Two-orbital bosons with pair exchange on the rhombic chain at filling 2

Each site of the infinite rhombic chain (each hub A is linked to the next through two B sites in parallel) holds any number of bosons a and b, with n = n_a + n_b. An A site (1/3 of all) has 4 neighbours, and a B site has 2 neighbours.
H = −Σ_⟨ij⟩ K_ij + Σ u_i, with K_ij = a_i†a_j + b_i†b_j + h.c. and u = 9.6n(n − 1) − 1.6(a†² + b†²)(a² + b²).
Bound e, the lowest energy per site at mean density ⟨n⟩ = 2.

Bounds and percentage ranges are rounded outwards (lower ends down, upper ends up). Gaps and other percentages come from the printed numbers.

Anderson's bound writes H as a sum of overlapping cluster Hamiltonians h, each at least its lowest level. A chemical potential handles the density: replacing u by v = u − 22n shifts e by −44. Each h conserves N = Σ n, so small N can be diagonalized (levels at or near the minimum are rounded down, to certified floors). For the tail of large N, h is bounded by a sum of one-site floors, since ±K_ij ≤ n_i + n_j, and (a†² + b†²)(a² + b²) ≤ n² gives u ≥ −9.6n + 8n².
A bond, from A to B, has h = −K₁₂ + ¼v₁ + ½v₂. For N = 0…5 the lowest levels are 0, −11.176, −17.669, −22.11, −24.4761, −22.87. For whole n the floor is 2n² − 8.9n ≥ 5n − 23.7 on A and 4n² − 16.8n ≥ 5n − 29.4 on B, so h ≥ 5N − 53.1, which is at least −23.1 from N = 6 on. So e ≥ 44 + 4/3 × (−24.4761) ≥ 11.365.

For the star of bonds around an A site, let h be 0.88u − 17.8n at the centre, plus the mean of 0.68u − 10.2n − 2.4K over its 4 neighbours. For N = 0…14 the lowest levels are 0, −17.894, −24.978, −27.945, −30.743, −33.27, −35.524, −36.413, −37.005, −37.267, −37.3352, −35.312, −33.011, −30.21, −26.99. For whole n the floor is 7.04n² − 28.648n ≥ 3n − 35.136 on the centre and 1.36n² − 4.782n ≥ 3n − 11.106 on each of 4 tips, so h ≥ 3N − 79.56, which is at least −34.56 from N = 15 on.
For the star of bonds around a B site, let h be 0.66u − 14.2n at the centre, plus the mean of 0.06u − 0.75n − 0.8K over its 2 neighbours. For N = 0…11 the lowest levels are 0, −14.223, −20.069, −20.581, −20.999, −21.129, −21.1366, −20.757, −20.231, −19.429, −18.461, −17.17. For whole n the floor is 5.28n² − 21.336n ≥ 1.5n − 24.552 on the centre and 0.24n² − 1.063n ≥ 1.5n − 6.815 on each of 2 tips, so h ≥ 1.5N − 38.182, which is at least −20.182 from N = 12 on.
The stars add up to H with u replaced by u − 19.3n, so e ≥ 38.6 + 1/3 × (−37.3352) + 2/3 × (−21.1366) ≥ 12.063.

Trial states bound e from above. The best Gutzwiller product of one-site states that was found has n = 2 on A, and n = 2 on B. On-site energy 12.8 and hopping 0 give, allowing 0.001 for rounding errors, e ≤ 12.801. Products of clusters of 2 and 1 sites, holding 1/4 of the bonds, give 12.662. A pair gas starts from n = 2 everywhere, each site in its lowest state, with energy 12.8. Exciting a bond to the normalized first-order correction to its two sites costs Δ = 19.2, with matrix element τ = 2√2. Let ψ be the square root of a distribution that excites disjoint bonds with weight y² each, y = 0.13. As ψ ≥ 0 and no off-diagonal element of H is positive, other hops can be dropped, and a bond that is excited with probability w adds at most w(Δ − 2τ/y). The monomer–dimer recursion gives w ≥ 0.01559. With 4/3 bonds per site that adds at most −0.505, so e ≤ 12.295. Matrix-product states of bond dimension 2, 4 and 8 give 12.660, 12.423 and 12.254.

In the table, a cluster's bonds first have equal weights within a class, each with its share of its ends. Then each u, n and bond gets its own weight. The chemical potential is optimized for every entry. Sectors up to the listed N (lower for a row's smaller clusters) are certified one by one, on symmetric states, which hold the lowest level by Perron–Frobenius. An asterisk means that the tail's floor is reached, so a higher N could do better. Gaps from the reweighted bounds to 12.254 are relative to T = 1.13, the size of the hopping energy in the matrix-product state.
clusters | sites | N ≤ | states in the largest sector | e ≥ (equal) | e ≥ (reweighted) | gap | seconds
bonds | 2 | 18 | 1330 | 11.365 | 11.365 | 79% | 0.4
pairs of adjacent bonds | 3, 3 | 10 | 1547 | 11.775 | 11.897 | 32% | 1
4-rings | 4 | 12 | 13668 | 12.002 | 12.002 | 22% | 1
stars | 5, 3 | 15 | 70556 | 11.965 | 12.064* | 17% | 32

For the stars, leaving the weights of n, of u or of the bonds unoptimized gives 11.992, 11.970 or 12.062. With all weights free, also making equivalent sites agree on every P(n) up to n = 5 adds nothing visible. Thus 12.064 ≤ e ≤ 12.254, and the Gutzwiller bound is too high by 48% to 66% of T.

With the hopping scaled by s, using reweighted pairs of adjacent bonds:
s | e ≥ | Gutzwiller e ≤
1/4 | 12.751 | 12.801
1/2 | 12.594 | 12.801
3/4 | 12.314 | 12.801
5/4 | 11.338 | 12.737
3/2 | 10.645 | 12.273
2 | 8.934 | 10.794
As e is concave in s, the true hopping energy at s = 1 is at least (10.645 − 12.254)/0.5 = −3.218 and at most (12.254 − 12.594)/0.5 = −0.68.